A wire network of six cells at flux 1/10 per square

1 · · ·
2 2 3 ·
4 4 5 6
4 4 5 ·

Equal digits mark the unit squares of one cell, and thin wires follow the cells' outlines. With f = 1/10 flux quanta per square, bound the lowest eigenvalue λ of (−i d/ds − a)², where a is the vector potential along a wire and junctions are Kirchhoff. In a superconductor, λ sets the Little–Parks shift of Tc.

Bounds are rounded outwards (lower ones down, upper ones up). Percentages come from the printed bounds.

From the picture's lower left corner, the junctions are at A(0, 3), B(1, 3), C(2, 3), D(0, 2), E(2, 2), F(3, 2), G(3, 1), H(2, 0). A ring of length P whose flux is δ from an integer costs at least (2πδ/P)². Share out each wire's kinetic energy among rings:

cells enclosed | wires | P | flux | level | share | share×level ≥
1 | AB AB′ | 4 | 1/10 | π²/400 | 1/2 | 0.0123
6 | FG FG′ | 4 | 1/10 | π²/400 | 1/2 | 0.0123
2, 4 | AB AD BC CE DH EH | 10 | 3/5 | 4π²/625 | 1/2 | 0.0315
4, 5 | DE DH EF FG GH | 10 | 3/5 | 4π²/625 | 1/2 | 0.0315
1, 2, 3 | AB′ AD BC CF DE EF | 10 | 2/5 | 4π²/625 | 1/2 | 0.0315
3, 5, 6 | CE CF EH FG′ GH | 10 | 2/5 | 4π²/625 | 1/2 | 0.0315

No wire's shares may exceed 1 in all, and each wire collects share×level from every ring through it. The phase θ is for later.

wire | cells beside it | ℓ | θ = 2πf∫x dy | share used | cost per probability
AB | 1, 2 | 1 | 0 | 1 | 0.0123 + 0.0315 = 0.0438
AB′ | 1 | 3 | −π/5 | 1 | 0.0123 + 0.0315 = 0.0438
AD | 2 | 1 | 0 | 1 | 0.0315 + 0.0315 = 0.0630
BC | 2 | 1 | 0 | 1 | 0.0315 + 0.0315 = 0.0630
CE | 2, 3 | 1 | −2π/5 | 1 | 0.0315 + 0.0315 = 0.0630
CF | 3 | 2 | −3π/5 | 1 | 0.0315 + 0.0315 = 0.0630
DE | 2, 4 | 2 | 0 | 1 | 0.0315 + 0.0315 = 0.0630
DH | 4 | 4 | 0 | 1 | 0.0315 + 0.0315 = 0.0630
EF | 3, 5 | 1 | 0 | 1 | 0.0315 + 0.0315 = 0.0630
EH | 4, 5 | 2 | −4π/5 | 1 | 0.0315 + 0.0315 = 0.0630
FG | 5, 6 | 1 | −3π/5 | 1 | 0.0123 + 0.0315 = 0.0438
FG′ | 6 | 3 | −4π/5 | 1 | 0.0123 + 0.0315 = 0.0438
GH | 5 | 2 | −3π/5 | 1 | 0.0315 + 0.0315 = 0.0630

The cheapest wire bounds the whole, so λ ≥ 0.0438, set by AB, AB′, FG and FG′. From above, London's trial state has constant modulus. If its phase winds (0, 0, 0, 1, 0, 0) times around the cells, its loop currents 2πj obey Kirchhoff's equations, with lengths as resistances and winding − flux as the source:

4j₁ − j₂ = −1/10
−j₁ + 6j₂ − j₃ − 2j₄ = −1/5
−j₂ + 4j₃ − j₅ = −1/10
−2j₂ + 8j₄ − 2j₅ = 1 − 2/5
−j₃ − 2j₄ + 6j₅ − j₆ = −1/5
−j₅ + 4j₆ = −1/10

Thus j = (−21, −16, −25, 43, −16, −21)/680, and Σj×(right side) = 389/6800. Times 4π², over the total length 24, this gives λ ≤ 0.09410. The windings (0, 0, 0, 0, 0, 0) give the next-lowest value, 0.1401.

Solving on each wire gives an exact count. The levels below k² number Σ⌊kℓ/π⌋ plus the negative pivots of the Hermitian matrix with diagonal Σ cot kℓ and off-diagonals −Σexp(iθ)/sin kℓ.

Here every kℓ is below π, so only the pivots count.

k | pivots, A to H | count
0.283 | 7.76, 4.88, 5.82, 2.41, 5.76, 4.89, 1.33, 0.00024 | 0
0.2831 | 7.75, 4.88, 5.82, 2.41, 5.75, 4.88, 1.32, −0.0082 | 1

The count gives 0.080089 ≤ λ ≤ 0.080146. The rings reach 55% of that upper bound, and London's exceeds it by 17%.

The three methods at this and other fields:

flux f | rings' bound, best shares | λ | London's bound | windings
1/20 | 0.0190 | 0.0333 to 0.0334 | 0.0351 | (0, 0, 0, 0, 0, 0)
1/10 | 0.0439 | 0.080089 to 0.080146 | 0.0941 | (0, 0, 0, 1, 0, 0)
1/5 | 0.0438 | 0.144 to 0.145 | 0.203 | (0, 0, 0, 1, 1, 0)
3/10 | 0.0386 | 0.122 to 0.123 | 0.151 | (0, 1, 0, 1, 1, 0)
2/5 | 0.0631 | 0.183 to 0.184 | 0.239 | (0, 1, 0, 2, 1, 0)
1/2 | 0.0685 | 0.127 to 0.128 | 0.309 | (0, 1, 1, 2, 1, 0)